Combining N-representability conditions on a budget: 6 electrons in 8 orbitals of the cation [C+]#CO

The cation C₂HO⁺ (SMILES [C+]#CO, with its heavy atoms numbered from the left). Bond lengths in Å: C1–C2 1.24; C2–O 1.21. We keep 6 electrons in 8 localized RHF/6-31G* orbitals, and freeze the other 14. Filled in the mean field: 1 = π(C2–O), 2 = sp(C1), 3 = π(C1–C2). Empty: 4 = p(C1), 5 = π*(C2–O), 6 = π*(C1–C2), 7 = outer sp(C1), 8 = outer π(C1–C2). Outer orbitals lie beyond the valence shells.

H = Σ h_pq E_pq + ½ Σ (pq|rs)(E_pq E_rs − δ_qr E_ps), where E_pq = a_p†a_q + b_p†b_q, and a and b annihilate up and down electrons. Our bounds are for this finite model, defined by these rounded integrals, with h_pq = h_qp, (pq|rs) = (qp|rs) = (rs|pq) and all others zero. Repulsion integrals under 12 were replaced by their mean field. All energies are in millihartree.
h11 = −2711, h22 = −2666, h33 = −2744, h44 = −2547, h55 = −2443, h66 = −2409, h77 = −1447, h88 = −1570, h12 = 4, h13 = −3, h14 = −49, h15 = −106, h23 = 1, h24 = 26, h25 = −5, h27 = 312, h36 = −23, h38 = 304, h45 = −104, h47 = −2, h48 = 2, h56 = 5, h57 = 23, h58 = 1, h67 = 1, h68 = 90, h78 = −4
(11|11) = 645, (11|22) = 221, (11|33) = 335, (11|44) = 248, (11|55) = 505, (11|66) = 337, (11|77) = 199, (11|88) = 291, (22|22) = 646, (22|33) = 408, (22|44) = 571, (22|55) = 289, (22|66) = 465, (22|77) = 530, (22|88) = 352, (33|33) = 514, (33|44) = 438, (33|55) = 442, (33|66) = 493, (33|77) = 348, (33|88) = 412, (44|44) = 627, (44|55) = 323, (44|66) = 469, (44|77) = 472, (44|88) = 369, (55|55) = 584, (55|66) = 426, (55|77) = 250, (55|88) = 363, (66|66) = 510, (66|77) = 391, (66|88) = 402, (77|77) = 471, (77|88) = 313, (88|88) = 364
(15|15) = 132, (23|23) = 31, (24|24) = 97, (25|25) = 18, (26|26) = 64, (27|27) = 102, (34|34) = 14, (35|35) = 16, (36|36) = 137, (38|38) = 62, (46|46) = 19, (47|47) = 24, (56|56) = 15, (67|67) = 21, (68|68) = 49, (78|78) = 28
(11|12) = 13, (11|14) = −46, (11|15) = −116, (11|24) = −13, (11|25) = −35, (11|27) = −15, (11|36) = −82, (11|38) = −33, (11|68) = 13, (22|14) = 35, (22|15) = 38, (22|25) = 58, (22|27) = −147, (22|36) = 126, (22|38) = −72, (22|45) = −20, (22|57) = −28, (22|68) = −55, (33|14) = 12, (33|15) = 73, (33|27) = −67, (33|36) = −24, (33|38) = −95, (44|14) = 42, (44|15) = 46, (44|25) = 38, (44|27) = −121, (44|36) = 107, (44|38) = −82, (44|45) = −15, (44|57) = −22, (44|68) = −51, (55|14) = −23, (55|15) = 42, (55|25) = −40, (55|27) = −29, (55|36) = −108, (55|38) = −79, (55|68) = 41, (66|14) = 13, (66|15) = 57, (66|27) = −94, (66|38) = −99, (66|45) = −15, (66|57) = −12, (77|14) = 28, (77|15) = 30, (77|25) = 45, (77|27) = −98, (77|36) = 100, (77|38) = −50, (77|45) = −14, (77|57) = −20, (77|68) = −40, (88|15) = 48, (88|27) = −48, (88|38) = −55
(12|15) = −17, (14|15) = 18, (14|36) = 22, (15|36) = −22, (15|38) = −28, (15|45) = −16, (15|68) = 20, (23|26) = 41, (23|67) = −14, (23|78) = 24, (25|27) = −20, (25|36) = 34, (25|68) = −14, (26|37) = −12, (26|67) = −20, (26|78) = 36, (27|36) = −48, (27|38) = 36, (27|57) = 16, (27|68) = 39, (28|67) = 14, (34|46) = 15, (35|56) = −13, (36|57) = −12, (36|68) = −62, (37|67) = 14

What is the best lower bound on the energy E of the lowest singlet that we can find, if the conditions that we add to P, Q and G may cost 8000 in all? The variational 2-RDM (two-electron reduced density matrix) lower bound, or bootstrap, is a semidefinite program. Its unknowns are the one- and two-body moments (expectation values), and it minimizes ⟨H⟩ under conditions that the true state meets. The moments that it finds, the minimizer, need not be those of any state. They can be taken real, and averaged over spin rotations. We start with the sum rules ⟨N⟩ = 6, ⟨E_pq N⟩ = 6⟨E_pq⟩ and ⟨S²⟩ = 0, and with ⟨O†O⟩ ≥ 0 for every O that removes two electrons (the P condition), adds two (Q) or moves one (G).

For orbital 1, say, α1 = a1†a1, β1 = b1†b1, α1′ = 1 − α1, n1 = E11, m1 = 2 − n1, S1 is its spin, and s1 and d1 project on single and double occupation. A configuration lists the number of electrons in each orbital. The upper bound comes from a trial state, here the lowest singlet eigenvector, at −10729.735. Its main configurations, with their weights rounded down, are 22200000 88.8%, 20220000 3.7%, 22000200 1.8%, 02202000 1.6%, 21101100 0.60%, 20211000 0.39%. Numbers are computed in floating point unless they are called proved. Proved bounds are rounded outwards. Unproved energies and gains can be off by 1 in their last digit, as we round them so that they add up. Working uses the printed numbers, an expectation value given without working uses the unrounded moments, and a 0 may be a small number rounded.

P, Q and G give −10746.277, which leaves a gap of 16.542. We show a few of the moments, rounded, in units of 10⁻⁴. We mostly pick ones that differ a lot from the trial state's, or that a test below depends on.
moment | meaning | trial state | minimizer
d6 | π*(C1–C2) doubly occupied | 228 | 346
m3 | holes in π(C1–C2) | 572 | 1100
m3n5 | holes in π(C1–C2) times electrons in π*(C2–O) | 140 | 1011
S3·S6 | spin correlation of π(C1–C2) and π*(C1–C2) | −79 | −128
E54 | an electron from p(C1) to π*(C2–O) | 354 | 643
E63 | an electron from π(C1–C2) to π*(C1–C2) | 301 | 213
E62E23 | electrons from sp(C1) to π*(C1–C2) and from π(C1–C2) to sp(C1) | 62 | −133
Against the trial state, the minimizer changes the terms of H that move no electrons by +32.50. Among the others, it saves most on moving an electron from p(C1) to π*(C2–O) (−9.82), then an electron from π(C1–C2) to π*(C1–C2) (−9.26), then a pair from sp(C1) to π*(C1–C2) (−6.49).
With K = n4 + n5 + n6 + n7 + n8 electrons excited, ⟨K(K − 1)⟩/⟨K⟩ would be 1 for double excitations alone. It is 1.07 in the trial state and 2.05 in the minimizer, whose excitations come in larger bunches.

Erdahl's T1 condition is ⟨O†O + OO†⟩ ≥ 0 for any sum O of products of three annihilators. The three-body terms cancel. T2 is like T1, but for products of a creator followed by two annihilators. The negative eigenvalues of the whole T1 matrix, over spin orbitals, add up to −4241 in those units, with most weight on products of the orbitals 246 (7%), 135 (6%), 236 (6%) and 336 (5%). Those of T2 add up to −22354, led by 6†36 (3%), 5†16 (3%), 3†16 (2%) and 4†36 (2%).

To find the numbered tests, we scan thousands of simple inequalities at the minimizer, and pick a few that it breaks, favouring short ones with a large estimated gain.

(1) X = β3′ + α6 − β6 takes integer values, so X(X − 1) ≥ 0.
⟨½X(X − 1)⟩ = ⟨β6 + β3′α6 − β3′β6 − α6β6⟩ = 396 + 310 − 395 − 346 = −35, which is impossible. The trial state gives 4.4.

(2) This tests the amplitude for moving an electron from π(C1–C2) to π*(C1–C2) with the T2 operators u = b6†a3a6, v = b2†a2a3 and w = b2†a2a6, writing (u,v) for ⟨u†v + vu†⟩.
(u,u) = ⟨α3α6β6′ + α3′α6′β6⟩ = ⟨α6 − α3′α6 + α3′β6 − α6β6⟩ = 396 − 395 + 310 − 346 = −35, which is already impossible
(v,v) = ⟨α2β2′α3 + α2′β2α3′⟩ = ⟨β2′ − α2′β2′ + α2′α3′ − β2′α3′⟩ = 735 − 616 + 194 − 275 = 38
(w,w) = ⟨α2β2′α6 + α2′β2α6′⟩ = ⟨α2′ − α2′β2′ − α2′α6 + β2′α6⟩ = 735 − 616 − 221 + 253 = 151
(u,v) = ⟨a2†b6†b2a6⟩ = −32
(u,w) = ⟨−a2†b6†b2a3⟩ = 86
(v,w) = ⟨−a6†a3α2′ + a6†a3β2′⟩ = −19 + 105 = 86
For O = 2u + v − w, (O,O) = 4(−35) + 38 + 151 + 4(−32) − 4(86) − 2(86) = −595, which is impossible. The trial state gives 104.

(3) W = 2 S3·S6 − S2·S6 vanishes unless π*(C1–C2) has an unpaired electron. If only orbital 3 has one too, W ≥ −3/2, and if only 2 has, W ≥ −¼. If both have, W is ¼ in the quartet and −¼ ± ½√7 in the doublets. So, rounding down, W ≥ −(13/8) s6.
⟨(13/8) s6 + 2 S3·S6 − S2·S6⟩ = (13/8)(101) + 2(−128) − 47 ≈ −139, which is impossible. The trial state gives 16.5.

(4) X = β3′ + α6 − β6 − β8 takes integer values, so X(X − 1) ≥ 0.
⟨½X(X − 1)⟩ = ⟨β6 + β8 + β3′α6 − β3′β6 − β3′β8 − α6β6 − α6β8 + β6β8⟩ = 396 + 28 + 310 − 395 − 27 − 346 − 8 + 6 = −36, which is impossible. The trial state gives 4.

Three sets in braces give the orbitals for each of O's three factors. Doublet or quartet limits O to that spin. We can ask that a few orbitals have a positive reduced density matrix, with only the electron numbers and spins that the other orbitals can complete. Its higher moments are new unknowns, shared with any other condition on those orbitals.
A condition's cost is its number of Lagrange multipliers: one for an equation or inequality, and r(r + 1)/2 for each spin block with r rows, which makes 6304 for P, Q and G. Its least eigenvalue is that of its matrix at the current minimizer, in the moments' units, with a row for each distinct product of operators. Its gain is the rise in the bound when we add it and solve again. A density matrix has a row for each allowed state. Higher moments are chosen to make the least eigenvalue as large as possible, even where kept conditions share them.
These are the candidates, each tried on its own. Some come from the tests. The others are of types drawn at random, with any orbitals picked from many choices for a large estimated gain, at this minimizer or at the one with another candidate added.
condition | cost | least eigenvalue | gain
(a) (4) alone | 1 | – | 0.295
(b) (1) alone | 1 | – | 0.271
(c) density matrix of {2,3,5,6} | 902 | −4.4 | 6.177
(d) density matrix of {2,3,4,6} | 902 | −4.4 | 5.625
(e) doublet T1 on {1,2,4}{2,3,4,5}{1,3,4,5,6} | 1711 | −130 | 3.905
(f) density matrices of {1,2,4,5} and {1,4,5,7} | 1804 | −2.9 | 3.976
(g) T1 on {2,3,5}{3,6,8}{1,2,3,4,5,6} | 2629 | −124 | 3.260
(h) T2 on {1,2,4,5,6,7}†{3,6}{2,3,4,5} | 4998 | −165 | 4.859

Do the gains add? We try some pairs.
conditions | cost | sum of their gains | gain together
(a) and (b) | 2 | 0.566 | 0.295
(a) and (d) | 903 | 5.920 | 5.625
(a) and (e) | 1712 | 4.200 | 4.272
(a) and (g) | 2630 | 3.555 | 3.383
(b) and (e) | 1712 | 4.176 | 4.214
(b) and (f) | 1805 | 4.247 | 4.140
(c) and (f) | 2706 | 10.153 | 9.791
(d) and (e) | 2613 | 9.530 | 7.370
(d) and (h) | 5900 | 10.484 | 6.604
(e) and (h) | 6709 | 8.764 | 6.131
(f) and (h) | 6802 | 8.835 | 8.019
(g) and (h) | 7627 | 8.119 | 5.182
Of these pairs, (d) and (h) overlap most, by 3.880. (a) and (e) help each other most, by 0.072.

These are all the combinations that fit the budget and leave no room for another candidate.
conditions | cost | sum of their gains | gain together
(a), (b), (c), (d), (e), (f) and (g) | 7950 | 23.509 | 10.497
(a), (b), (c), (d) and (h) | 6804 | 17.227 | 7.142
(a), (b), (c), (e) and (h) | 7613 | 15.507 | 7.964
(a), (b), (c), (f) and (h) | 7706 | 15.578 | 10.017
(a), (b), (d), (e) and (h) | 7613 | 14.955 | 7.721
(a), (b), (d), (f) and (h) | 7706 | 15.026 | 9.688
(a), (b), (g) and (h) | 7629 | 8.685 | 5.182
We keep (a), (b), (c), (d), (e), (f) and (g). Adding up the separate gains would have made the same choice.

The gap is now 6.045. What is still wrong with the minimizer? The unit is now 10⁻⁵.
moment | meaning | trial state | minimizer
d6 | π*(C1–C2) doubly occupied | 2284 | 2541
d8 | outer π(C1–C2) doubly occupied | 76 | 163
m1m3 | holes in π(C2–O) times holes in π(C1–C2) | 599 | 2530
m3n5 | holes in π(C1–C2) times electrons in π*(C2–O) | 1402 | 3734
E54 | an electron from p(C1) to π*(C2–O) | 3535 | 4408
Against the trial state, the minimizer changes the terms of H that move no electrons by +13.65. Among the others, it saves most on moving an electron from p(C1) to π*(C2–O) (−2.83), then an electron from π(C1–C2) to π*(C1–C2) (−2.32), then a pair from sp(C1) to p(C1) (−1.38).
⟨K(K − 1)⟩/⟨K⟩ is 1.37, against 1.07 in the trial state.

The negative eigenvalues of T1 add up to −3943, led by 135 (14%), 224 (8%), 227 (8%) and 156 (6%). Those of T2 add up to −33505, led by 6†36 (3%), 5†18 (2%), 6†15 (2%) and 2†23 (2%).

(5) This tests the spins and occupations of π(C1–C2), π*(C1–C2) and outer sp(C1) with the T2 operators u = b6†a3a6, v = b8†a3a8 and w = b7†a3a7.
(u,u) = ⟨α3α6β6′ + α3′α6′β6⟩ = ⟨α6 − α3′α6 + α3′β6 − α6β6⟩ = 3254 − 2899 + 2263 − 2541 = 77
(v,v) = ⟨α3α8β8′ + α3′α8′β8⟩ = ⟨α8 − α3′α8 + α3′β8 − α8β8⟩ = 288 − 286 + 142 − 163 = −19, which is already impossible
(w,w) = ⟨α3α7β7′ + α3′α7′β7⟩ = ⟨α7 − α3′α7 + α3′β7 − α7β7⟩ = 486 − 164 + 221 − 271 = 272
(u,v) = ⟨−a6†b8†b6a8⟩ = −24
(u,w) = ⟨−a6†b7†b6a7⟩ = −161
(v,w) = ⟨−a7†b8†b7a8⟩ = −7
For O = 2u + 2v + w, (O,O) = 4(77) + 4(−19) + 272 + 8(−24) + 4(−161) + 4(−7) = −360, which is impossible. The trial state gives 117.

(6) The spin of π(C1–C2) can couple to outer π(C1–C2) only while that holds one electron, and S3·S8 is −¾ in a singlet and ¼ in a triplet. So S3·S8 ≥ −¾ s8.
⟨¾ s8 + S3·S8⟩ = ¾(249) + (−215) = −28.25, which is impossible. The trial state gives 11.5.

T2′ extends T2 by letting each of its two squares add its own single annihilators, on any of the same orbitals, to O.
Leaving out each addition in turn would lose 0.000, 0.000, 0.800, 0.335, 0.069, 2.217 and 0.007. So (4), for one, could now be dropped. For comparison, P, Q and G would leave 8.691 with all of T1 at a cost of 15792, or 0.856 with all of T2′ at a cost of 164856.

For the conditions that we kept, the Lagrange multipliers write H as a constant plus terms with nonnegative expectation values (a sum-of-squares certificate, too long to print). Rounding them and the trial state, checking in exact arithmetic and rounding the result outwards proves −10735.781 ≤ E ≤ −10729.734.
Evaluating the certificate in the trial state shows where the remaining gap is, rounded so as to add up: 1.208 in P, 0.218 in Q, 2.926 in G, 0.423 in the density matrix of {2,3,5,6}, 0.309 in the density matrix of {2,3,4,6}, 0.173 in doublet T1 on {1,2,4}{2,3,4,5}{1,3,4,5,6}, 0.701 in the density matrices of {1,2,4,5} and {1,4,5,7} and 0.087 in T1 on {2,3,5}{3,6,8}{1,2,3,4,5,6}. The other conditions have under 0.001 each.